Casimir inequalities for a spin-(½, 1, ½) Heisenberg strip with three sites, one triangle and one square per cell

Each cell n ∈ ℤ has spins aₙ, bₙ and cₙ of lengths ½, 1 and ½ (ħ = 1), and

H = Σₙ [aₙ·bₙ + aₙ·cₙ + aₙ·aₙ₊₁ + bₙ·aₙ₊₁ + cₙ·bₙ₊₁].

Bound the ground-state energy per cell, e, in exact rationals by adding angular momenta.

Bounds and percentage ranges are rounded outwards (lower ends down, upper ends up), but a fraction's decimal after ≈ is rounded to the nearest. The gap and percentages come from the printed bounds.

Averaged over n, let x = ⟨aₙ·bₙ⟩, y = ⟨aₙ·cₙ⟩, z = ⟨aₙ·aₙ₊₁⟩, u = ⟨bₙ·aₙ₊₁⟩ and v = ⟨cₙ·bₙ₊₁⟩, so that e = x + y + z + u + v. A block here is two groups of spins, with one coupling inside each and one between them. The pairs in a group of total length A add up to [A(A + 1) − Σs(s + 1)]/2, and groups of lengths A ≥ B have a scalar product in [−B(A + 1), AB]. A block's lowest level is a linear inequality on the means, and a linear program combines these.

Single bonds give x ≥ −1, y ≥ −3/4, z ≥ −3/4, u ≥ −1 and v ≥ −1, so e ≥ −1 − 3/4 − 3/4 − 1 − 1 = −9/2 = −4.5.

Blocks of three spins:
- With a₁ + a₂ of length 0 or 1, b₁·(a₁ + a₂) + 2 a₁·a₂ is at least 0 − 3/2 = −3/2 or −2 + 1/2 = −3/2, so x + 2z + u ≥ −3/2 (the last optimum had −7/2).
- a₂·(b₁ + b₂) ≥ −½×(2 + 1), so x + u ≥ −3/2 (was −2).
- c₁·(a₁ + b₂) ≥ −½×(3/2 + 1), so y + v ≥ −5/4 (was −7/4).
Then e = (1/2)(x + 2z + u) + (1/2)(x + u) + (y + v) ≥ −3/4 − 3/4 − 5/4 = −11/4 = −2.75. An optimal point is x = −3/4, y = −1/2, z = 0, u = −3/4, v = −3/4. Such blocks of four, five or six gain nothing in x, y, z, u and v alone.

Bring in the uncoupled p = ⟨cₙ·aₙ₊₁⟩, which must cancel in the end:
- a₂·(b₁ + b₂ + c₂) ≥ −½×(5/2 + 1), so x + y + u ≥ −7/4 (was −2).
- With a₂ + b₂ of length ½ or 3/2, (c₁ + a₃)·(a₂ + b₂) + a₂·b₂ is at least −1 − 1 = −2 or −5/2 + 1/2 = −2, so x + z + u + v + p ≥ −2.
- c₁·a₂ ≤ ½×½, so p ≤ 1/4.
Then e = (1/3)(x + y + u) + (1/3)(x + 2z + u) + (1/3)(x + z + u + v + p) + (2/3)(y + v) − (1/3)p ≥ −7/12 − 1/2 − 2/3 − 5/6 − 1/12 = −8/3 ≈ −2.6667. An optimal point is x = −1/2, y = −5/12, z = −1/12, u = −5/6, v = −5/6, p = 1/4.

Bring in the uncoupled q = ⟨cₙ·aₙ₊₂⟩, which must cancel in the end:
- (c₁ + a₂ + b₂ + a₃)² ≥ 3/4 (spin ½ or more) puts its six pairs' sum at or above (3/4 − 3×3/4 − 2)/2, so x + z + u + v + p + q ≥ −7/4.
- With a₂ + a₃ of length 0 or 1, −2 c₁·(a₂ + a₃) + a₂·a₃ is at least 0 − 3/4 = −3/4 or −1 + 1/4 = −3/4, so z − 2p − 2q ≥ −3/4.
Then e = (2/5)(x + y + u) + (1/5)(x + 2z + u) + (2/5)(x + z + u + v + p + q) + (3/5)(y + v) + (1/5)(z − 2p − 2q) ≥ −7/10 − 3/10 − 7/10 − 3/4 − 3/20 = −13/5 = −2.6. An optimal point is x = −1/2, y = −11/20, z = −3/20, u = −7/10, v = −7/10, p = 1/4, q = 1/20.

All two-group blocks of up to six among seven consecutive spins (ordered a₁, b₁, c₁, a₂, …), with 18 unknowns, give e ≥ −2.4227 from 16 inequalities, a separate certificate that is not printed. The uncoupled p and q were picked with hindsight, by trying subsets of the means in this program's certificate.

From above, take products of blocks in which two groups at full length are coupled to their least total spin. The projection theorem gives the moments, and a bond between blocks has their product. Periods of 1, 2 and 3 cells were searched.
- Single spins, repeated every three cells: point a₁, b₂, c₂, c₃ up and b₁, c₁, a₂, a₃, b₃ down. Then x = (−2×1/2 + 1/2)/3 = −1/6, y = −1/4, z = (−2×1/4 + 1/4)/3 = −1/12, u = (1/2 − 2×1/2)/3 = −1/6 and v = −1/2, so e ≤ −7/6 ≈ −1.1667.
- Pairs, repeated every three cells: couple b₂ with c₁ to total spin ½, pointing up, so that ⟨c₁·b₂⟩ = −1, ⟨bᶻ₂⟩ = 2/3 and ⟨cᶻ₁⟩ = −1/6; likewise b₃ with a₃, pointing down; likewise b₄ with c₃, pointing up; point a₁, c₂ up and a₂ down. Then x = (1/3 − 1/3 − 1)/3 = −1/3, y = (−1/12 − 1/4 − 1/36)/3 = −13/108, z = (−1/4 − 1/12 + 1/12)/3 = −1/12, u = (−2×1/3 + 1/9)/3 = −5/27 and v = (−2×1 − 1/3)/3 = −7/9, so e ≤ −3/2 = −1.5.
- Up to five spins, repeated every cell: couple c₁ + a₂ (spin 1) with b₂ to a singlet, so that, for example, ⟨c₁·b₂⟩ = −1. Then x = −1, y = 0, z = 0, u = 0 and v = −1, so e ≤ −2.

Numerically, locally translation-invariant density matrices on 9 spins certify e ≥ −2.216 (0.5 s for the best cluster tried), and a matrix-product state of bond dimension 32 certifies e ≤ −2.167 (1 s). The gap between the rational bounds −2.4227 (from all two-group blocks) and −2 is 0.423, about 20% of |e| ≈ 2.167. By the numerical bounds, the rational lower bound's own error is 48 to 61% of that gap.

The matrix-product state has x = −0.217, y = −0.217, z = 0.001, u = −0.833, v = −0.901, p = 0.105 and q = 0.208 (uncertified). Its excess over −13/5 is the sum of each inequality's slack times its multiplier:

inequality | slack | multiplier | product
x + y + u ≥ −7/4 | 0.483 | 2/5 | 0.193
x + 2z + u ≥ −3/2 | 0.452 | 1/5 | 0.090
x + z + u + v + p + q ≥ −7/4 | 0.113 | 2/5 | 0.045
y + v ≥ −5/4 | 0.132 | 3/5 | 0.079
z − 2p − 2q ≥ −3/4 | 0.125 | 1/5 | 0.025

These products, from the rounded means, add up to 0.432.

With coupling J on the v bonds, e = x + y + z + u + Jv. Leaving out the uncoupled pairs, the inequalities above give:

J | optimal x, y, z, u, v | e ≥
0 to 1/2 | −1/2, −3/4, −1/4, −1/2, −1/2 | −2 − (1/2)J
1/2 to 4 | −7/8, −1/4, 0, −5/8, −1 | −7/4 − J